Hydrogen in a spherical cavity: local-energy bounds

In atomic units, H = −½∇² − 1/r acts in the 3D continuum region r < 8, with ψ = 0 at r = 8. Bound E, the second level with ℓ = 2, from both sides. Levels are counted within that sector.

Bounds, including intermediate ones, are rounded outwards (lower ones down, upper ones up). Gaps and shortfalls come from the printed numbers.

Removing the wall at r = 8 lowers every level, to the Coulomb level n = 2 + 2 = 4, so E ≥ −1²/(2·4²) = −0.03125. A share 0.29 of the kinetic energy holds −1/r above its level n = 3, −(1/18)/0.29. The other 0.71 sees the empty cavity, whose second level exceeds 0.6462, so E ≥ 0.71·0.6462 − (1/18)/0.29 ≥ 0.2672. The tangent 1/r ≤ (51/32)/r² + 8/51 turns the empty cavity's Bessel order 5/2 into 7/4. That function's second positive zero exceeds 8.073, so E ≥ 8.073²/128 − 8/51 ≥ 0.3523.

Put r = 8x and write the radial function as r² f(x). On 0 < x < 1,
  Hf = [−x f″ − 6f′ − 16f]/(128x).
The boundary condition is f(1) = 0. Any such f with one simple node and a bounded local energy e = Hf/f is the second eigenfunction of H − e, with eigenvalue 0, so E lies between the extremes of e. The node is put at x = 3/5. For e to stay finite, f needs f′(0) = −(8/3)f(0) (the cusp), f″(1) = −6f′(1) and f″(3/5) = −10f′(3/5).

The simplest choice is f = 855 − 2280x − 426x² + 6016x³ − 5965x⁴ + 1800x⁵ = (1 − x)(3 − 5x)(285 − 617x² + 360x³). Then e = (3537 − 2032x − 1440x²)/(9120 − 19744x² + 11520x³), which is least at x = 1 and greatest near x = 0.76, so 65/896 ≤ E ≤ 0.419.

Degree 7 allows:
  f = (1 − x)(3 − 5x)(75 − 151x² + 33x³ + 96x⁴ − 45x⁵) = 225 − 600x − 78x² + 1307x³ − 731x⁴ − 738x⁵ + 840x⁶ − 225x⁷,
  f′ = −600 − 156x + 3921x² − 2924x³ − 3690x⁴ + 5040x⁵ − 1575x⁶,
  f″ = −156 + 7842x − 8772x² − 14760x³ + 25200x⁴ − 9450x⁵,
  128x·Hf = 10692x − 30120x² + 5404x³ + 48596x⁴ − 43632x⁵ + 5460x⁶ + 3600x⁷,
  e = (891 − 134x − 1392x² + 561x³ + 180x⁴)/(2400 − 4832x² + 1056x³ + 3072x⁴ − 1440x⁵).
Expand both polynomials in x^j(1 − x)^(5 − j):
j | numerator | denominator | ratio
0 | 891 | 2400 | 0.3713
1 | 4321 | 12000 | 0.3601
2 | 6982 | 19168 | 0.3643
3 | 4491 | 10560 | 0.4253
4 | 1045 | 2688 | 0.3888
5 | 106 | 256 | 0.4141
The denominators are positive, so f has no other zero and e is a weighted mean of the ratios. Rows 1 and 3, rounded outwards, prove 0.3600 ≤ E ≤ 0.4253. Subdivision sharpens that to 0.3663 ≤ E ≤ 0.4141, with e least near x = 0.18.

The next level in the sector is Δ ≈ 0.506 higher. Polynomials that share a numerical solution's node, near x = 0.5935, are fitted to flatten e about its energy. Checked exactly, they give:
degree | lower | upper | gap/Δ | seconds
7 | 0.375 | 0.393 | 0.036 | 0.009
9 | 0.38392 | 0.38457 | 0.0013 | 0.02
11 | 0.384192 | 0.384207 | 3.0e-5 | 0.02
13 | 0.38419913 | 0.38419936 | 4.5e-7 | 0.03

At E ≈ 0.3842 the eigenfunction's series begins 1 − 2.67x − 0.465x² + 5.77x³ − 1.93x⁴ − 5.06x⁵, and f/225 begins 1 − 2.67x − 0.347x² + 5.81x³ − 3.25x⁴ − 3.28x⁵. The printed f of degree 7 has ⟨r⟩ ≈ 4.489, against 4.504 for the eigenfunction (both uncertified). Its bounds are 0.094 Δ apart, while its mean energy is only 1.7e-4 Δ below E (from unrounded values). With the node held at 3/5, the fit of degree 13 gives only 0.369 ≤ E ≤ 0.405, a gap of 0.071 Δ. The comparison bounds fall short of the best upper bound by 0.82 Δ (free atom), 0.23 Δ (shared kinetic energy) and 0.063 Δ (inverse-square tangent).

Local-energy bounds on the lowest level at four values of ℓ:
ℓ | lower | upper
0 | −0.49998 | −0.49997
1 | −0.10446 | −0.10445
2 | 0.04605 | 0.04606
3 | 0.18782 | 0.18783
So E lies above the lowest levels of ℓ = 0, 1, 2 and 3.